Cutting planes from counting electrons and coupling spins: 8 electrons in 6 orbitals of thiozone with its S1–S2–S3 angle at 160°

Thiozone (S₃, SMILES S=S=S, with its heavy atoms numbered from the left), with its S1–S2–S3 angle set to 160°. It lies in the yz plane. Bond lengths in Å: S1–S2, S2–S3 1.93. We keep 8 electrons in 6 localized RHF/6-31G* orbitals, and freeze the other 40. Filled in the mean field: 1 = σ(S1–S2), 2 = πx(S1–S2), 3 = πx(S2–S3), 4 = p(S1). Empty: 5 = πx*(S1–S2–S3), 6 = σ*(S1–S2).

H = Σ h_pq E_pq + ½ Σ (pq|rs)(E_pq E_rs − δ_qr E_ps), where E_pq = a_p†a_q + b_p†b_q, and a and b annihilate up and down electrons. Our bounds are for this finite model, defined by these rounded integrals, with h_pq = h_qp, (pq|rs) = (qp|rs) = (rs|pq) and all others zero. Repulsion integrals under 2 were replaced by their mean field. All energies are in millihartree.
h11 = −3413, h22 = −2688, h33 = −2082, h44 = −2641, h55 = −2273, h66 = −2514, h14 = 61, h16 = −30, h23 = −146, h25 = −85, h35 = 325, h46 = 2
(11|11) = 595, (11|22) = 392, (11|33) = 254, (11|44) = 363, (11|55) = 335, (11|66) = 455, (22|22) = 379, (22|33) = 213, (22|44) = 362, (22|55) = 302, (22|66) = 367, (33|33) = 379, (33|44) = 173, (33|55) = 302, (33|66) = 229, (44|44) = 462, (44|55) = 267, (44|66) = 376, (55|55) = 320, (55|66) = 309, (66|66) = 421
(12|12) = 37, (13|13) = 6, (14|14) = 19, (15|15) = 14, (16|16) = 96, (23|23) = 21, (24|24) = 18, (25|25) = 84, (26|26) = 20, (35|35) = 84, (36|36) = 5, (45|45) = 8, (46|46) = 21, (56|56) = 16
(11|14) = −10, (11|16) = −42, (11|23) = 38, (11|25) = −12, (11|35) = −82, (11|46) = 2, (22|14) = −8, (22|16) = 22, (22|23) = 10, (22|25) = 47, (22|35) = −67, (22|46) = −2, (33|16) = −45, (33|23) = 10, (33|25) = −67, (33|35) = 47, (44|14) = −8, (44|16) = 68, (44|23) = −8, (44|25) = 83, (44|35) = −56, (44|46) = −3, (55|14) = −4, (55|16) = −27, (55|23) = 19, (55|25) = −24, (55|35) = −24, (66|14) = −8, (66|16) = 12, (66|23) = 16, (66|25) = 28, (66|35) = −66
(12|13) = 9, (12|15) = −12, (12|26) = 5, (12|36) = −8, (12|56) = 21, (13|15) = −8, (13|26) = −5, (13|36) = −3, (13|56) = 6, (14|35) = 4, (14|46) = 15, (15|26) = 12, (15|36) = 4, (15|56) = −7, (16|23) = −27, (16|25) = 66, (16|35) = 10, (23|25) = −28, (23|35) = −28, (24|34) = −3, (24|45) = 11, (25|35) = −6, (25|46) = −2, (26|56) = 3, (34|45) = −2, (36|56) = −6

How far can a lower bound on the energy E of the lowest singlet be raised by linear inequalities that can be derived by hand, with no new matrix conditions? The variational 2-RDM (two-electron reduced density matrix) lower bound, or bootstrap, is a semidefinite program. Its unknowns are the one- and two-body moments (expectation values), and it minimizes ⟨H⟩ under conditions that the true state meets. The moments that it finds, the minimizer, need not be those of any state. They can be taken real, and averaged over spin rotations and the changes of orbitals' signs that leave H unchanged. We start with the sum rules ⟨N⟩ = 8, ⟨E_pq N⟩ = 8⟨E_pq⟩ and ⟨S²⟩ = 0, and with ⟨O†O⟩ ≥ 0 for every O that removes two electrons (the P condition), adds two (Q) or moves one (G). At each step we try several further conditions, and keep the cheapest that gains at least two thirds as much as the best.

For orbital 1, say, n1 = E11, m1 = 2 − n1, S1 is its spin, and z1, s1 and d1 project on zero, single and double occupation. A configuration lists the number of electrons in each orbital. The upper bound comes from a trial state, here the lowest singlet eigenvector, at −13056.404. Its main configurations, with their weights rounded down, are 222200 91.0%, 220220 2.9%, 202220 2.6%, 211220 1.0%, 112211 0.93%, 212210 0.38%. Numbers are computed in floating point unless they are called proved. Proved bounds are rounded outwards. Unproved energies and gains can be off by 1 in their last digit, as we round them so that they add up. Working uses the printed numbers, an expectation value given without working uses the unrounded moments, and a 0 may be a small number rounded.

Step 1. P, Q and G give −13058.046, which leaves a gap of 1.642. We show a few of the moments, rounded, in units of 10⁻⁴. We mostly pick ones that differ a lot from the trial state's, or that a test below depends on.
moment | meaning | trial state | minimizer
d6 | σ*(S1–S2) doubly occupied | 49 | 66
m3n6 | holes in πx(S2–S3) times electrons in σ*(S1–S2) | 18 | 73
n5n6 | electrons in πx*(S1–S2–S3) times electrons in σ*(S1–S2) | 139 | 264
S2·S6 | spin correlation of πx(S1–S2) and σ*(S1–S2) | 21 | 41
S5·S6 | spin correlation of πx*(S1–S2–S3) and σ*(S1–S2) | −32 | −59
E52² | a pair from πx(S1–S2) to πx*(S1–S2–S3) | −3112 | −3260
E61² | a pair from σ(S1–S2) to σ*(S1–S2) | −1161 | −1284
Against the trial state, the minimizer changes the terms of H that move no electrons by +2.72. Among the others, it saves most on moving a pair from πx(S1–S2) to πx*(S1–S2–S3) (−1.24), then a pair from σ(S1–S2) to σ*(S1–S2) (−1.18), then two electrons from σ(S1–S2) and πx(S1–S2) to πx*(S1–S2–S3) and σ*(S1–S2) (−0.81).

To find the numbered tests, we scan thousands of simple inequalities at the minimizer, and pick a few that it breaks, favouring short ones with a large estimated gain. For contrast, we sometimes add one that it meets.

(1) The spin of πx(S1–S2) can couple to σ*(S1–S2) only while that holds one electron, and S2·S6 is −¾ in a singlet and ¼ in a triplet. So S2·S6 ≤ ¼ s6.
⟨¼ s6 − S2·S6⟩ = ¼(112) − 41 = −13, which is impossible. The trial state gives 6.9. Mixing in 13/19.9 ≈ 65% of the trial state would repair it, so alone it can close at most that much of the gap.

(2) W = 3 S1·S6 − 5 S2·S6 vanishes unless σ*(S1–S2) has an unpaired electron. If only orbital 1 has one too, W ≥ −9/4, and if only 2 has, W ≥ −5/4. If both have, W is −½ in the quartet and −3 or 4 in the doublets. So W ≥ −3 s6.
⟨3 s6 + 3 S1·S6 − 5 S2·S6⟩ = 3(112) + 3(−71) − 5(41) = −82, which is impossible. The trial state gives 13.

(3) X = n6 − m1 − m4, the electrons in σ(S1–S2), p(S1) and σ*(S1–S2) less 4, takes integer values, so X² ≥ X.
⟨X⟩ = ⟨n6 − m1 − m4⟩ = 243 − 194 − 33 = 16
⟨X²⟩ = ⟨m1 + m4 + n6 + 2 z1 + 2 z4 + 2 d6 + 2 m1m4 − 2 m1n6 − 2 m4n6⟩ = 194 + 33 + 243 + 2(43) + 2(15) + 2(66) + 2(7) − 2(293) − 2(59) = 28
⟨½X(X − 1)⟩ = ½(28) − ½(16) = 6, so it holds. The trial state gives 10.7.

(4) The spin of σ*(S1–S2) can't pair fully with σ(S1–S2) and πx*(S1–S2–S3) at once. They have spin j ≤ 1, and its product with a spin ½ is at least −(j + 1)/2. So S6·(S1 + S5) ≥ −s6.
⟨s6 + S1·S6 + S5·S6⟩ = 112 + (−71) + (−59) = −18, which is impossible. The trial state gives 7.3. So alone it can close at most 18/25.3 ≈ 71% of the gap.

A triangle inequality says that the probabilities of an occupation pattern on three spin orbitals and of its opposite have a nonnegative sum.
A condition's cost is its number of Lagrange multipliers: one for an equation or inequality, and r(r + 1)/2 for each spin block with r rows, which makes 2034 for P, Q and G. Its gain is the rise in the bound when we add it and solve again.
condition | cost | gain
(1) alone | 1 | 0.098
(2) alone | 1 | 0.099
(4) alone | 1 | 0.091
(3) for every choice of orbitals | 20 | 0.000
(1) for every choice of orbitals | 30 | 0.112
(4) for every choice of orbitals | 60 | 0.110
(2) for every choice of orbitals | 120 | 0.126
all triangle inequalities | 440 | 0.047
We keep (2) alone, and the gap falls to 1.543.

Step 2. The unit is now 10⁻⁵.
moment | meaning | trial state | minimizer
z1 | σ(S1–S2) empty | 351 | 428
z4 | p(S1) empty | 91 | 144
m2n5 | holes in πx(S1–S2) times electrons in πx*(S1–S2–S3) | 14413 | 15560
S5·S6 | spin correlation of πx*(S1–S2–S3) and σ*(S1–S2) | −316 | −615
E52² | a pair from πx(S1–S2) to πx*(S1–S2–S3) | −31121 | −32662

(5) The spin of σ(S1–S2) can't pair fully with πx(S1–S2) and σ*(S1–S2) at once. They have spin j ≤ 1. So S1·(S2 + S6) ≥ −s1.
⟨s1 + S1·S2 + S1·S6⟩ = 1077 + (−434) + (−689) = −46, which is impossible. The trial state gives 69. So alone it can close at most 46/115 ≈ 40% of the gap.

(6) The spin of πx*(S1–S2–S3) can couple to p(S1) only while that holds one electron. So S4·S5 ≥ −¾ s4.
⟨¾ s4 + S4·S5⟩ = ¾(17) + (−51) ≈ −38, which is impossible. The trial state gives 2.5.

(7) An odd number of electrons in πx(S1–S2) and πx(S2–S3) leaves a net spin. With Y = m2 + m3 − 2 n5 + 1 and T = S2 + S3 − 2 S4, Y + 2Tz is odd, so its square is at least 1, and averaging over rotations gives 3Y² + 4T² ≥ 3.
⟨Y²⟩ = ⟨1 + 3 m2 + 3 m3 + 2 z2 + 2 z3 + 8 d5 + 2 m2m3 − 4 m2n5 − 4 m3n5⟩ = 100000 + 3(8340) + 3(7471) + 2(3072) + 2(3091) + 8(6890) + 2(1598) − 4(15560) − 4(14660) = 97195
⟨T²⟩ = ⟨¾ s2 + ¾ s3 + 3 s4 + 2 S2·S3 − 4 S2·S4 − 4 S3·S4⟩ = ¾(2196) + ¾(1288) + 3(17) + 2(−790) − 4(14) − 4(2) = 1020
⟨3Y² + 4T² − 3⟩ = 3(97195) + 4(1020) − 300000 = −4335, which is impossible. The trial state gives 1809. So alone it can close at most 4335/6144 ≈ 71% of the gap.

condition | cost | gain
(5) alone | 1 | 0.007
(6) alone | 1 | 0.009
(7) alone | 1 | 0.056
(6) for every choice of orbitals | 30 | 0.009
(1) for every choice of orbitals | 30 | 0.020
(5) for every choice of orbitals | 60 | 0.027
(4) for every choice of orbitals | 60 | 0.027
We keep (7) alone, and the gap falls to 1.487.

Step 3.
moment | meaning | trial state | minimizer
z1 | σ(S1–S2) empty | 351 | 424
z4 | p(S1) empty | 91 | 152
S1·S5 | spin correlation of σ(S1–S2) and πx*(S1–S2–S3) | 207 | 311
S5·S6 | spin correlation of πx*(S1–S2–S3) and σ*(S1–S2) | −316 | −555
E52² | a pair from πx(S1–S2) to πx*(S1–S2–S3) | −31121 | −32556

(8) W = 8 S1·S6 + 5 S1·S2 vanishes unless σ(S1–S2) has an unpaired electron. If only orbital 6 has one too, W ≥ −6, and if only 2 has, W ≥ −15/4. If both have, W is 13/4 in the quartet and −27/4 or ¼ in the doublets. So W ≥ −(27/4) s1.
⟨(27/4) s1 + 8 S1·S6 + 5 S1·S2⟩ = (27/4)(1073) + 8(−696) + 5(−438) ≈ −515, which is impossible. The trial state gives 126. So alone it can close at most 515/641 ≈ 80% of the gap.

(9) The spin of πx*(S1–S2–S3) can couple to σ(S1–S2) only while that holds one electron. So S1·S5 ≤ ¼ s1.
⟨¼ s1 − S1·S5⟩ = ¼(1073) − 311 ≈ −43, which is impossible. The trial state gives 69. So alone it can close at most 43/112 ≈ 38% of the gap.

(10) An odd number of electrons in πx(S2–S3) and πx*(S1–S2–S3) leaves a net spin. With Y = m3 − n5 + 1 and T = S3 + 2 S4 + S5, Y + 2Tz is odd, so 3Y² + 4T² ≥ 3.
⟨Y²⟩ = ⟨1 + 3 m3 − n5 + 2 z3 + 2 d5 − 2 m3n5⟩ = 100000 + 3(7466) − 15678 + 2(3054) + 2(6988) − 2(14644) = 97516
⟨T²⟩ = ⟨¾ s3 + 3 s4 + ¾ s5 + 4 S3·S4 + 2 S3·S5 + 4 S4·S5⟩ = ¾(1358) + 3(46) + ¾(1702) + 4(−34) + 2(−199) + 4(−44) = 1723
⟨3Y² + 4T² − 3⟩ = 3(97516) + 4(1723) − 300000 = −560, which is impossible. The trial state gives 54.

condition | cost | gain
(8) alone | 1 | 0.023
(9) alone | 1 | 0.008
(10) alone | 1 | 0.008
(8), (9) and (10) | 3 | 0.026
(9) for every choice of orbitals | 30 | 0.011
(10) for every choice of orbitals | 60 | 0.008
(4) for every choice of orbitals | 60 | 0.022
(5) for every choice of orbitals | 60 | 0.022
(8) for every choice of orbitals | 120 | 0.041
We keep (8) for every choice of orbitals, and the gap falls to 1.446.

One more scan finds no promising inequality that differs much from the earlier tests, so we stop.

Erdahl's T1 condition is ⟨O†O + OO†⟩ ≥ 0 for any sum O of products of three annihilators. The three-body terms cancel. T2 is like T1, but for products of a creator followed by two annihilators. T2′ extends T2 by letting each of its two squares add its own single annihilators, on any of the same orbitals, to O.
These three additions cost 122, and close 12% of the gap. Leaving out each addition in turn would lose 0.006, 0.068 and 0.041. For comparison, P, Q and G would leave 1.162 with all of T1 at a cost of 2695, or 0.043 with all of T2′ at a cost of 30201. On top of all of T2′, our inequalities would add next to nothing.

For the conditions that we kept, the Lagrange multipliers write H as a constant plus terms with nonnegative expectation values (a sum-of-squares certificate, too long to print). Rounding them and the trial state, checking in exact arithmetic and rounding the result outwards proves −13057.851 ≤ E ≤ −13056.404.
Evaluating the certificate in the trial state shows where the remaining gap is, rounded so as to add up: 0.063 in P, 0.491 in Q, 0.812 in G, 0.008 in (2), 0.048 in (7) and 0.024 in (8) for every choice of orbitals.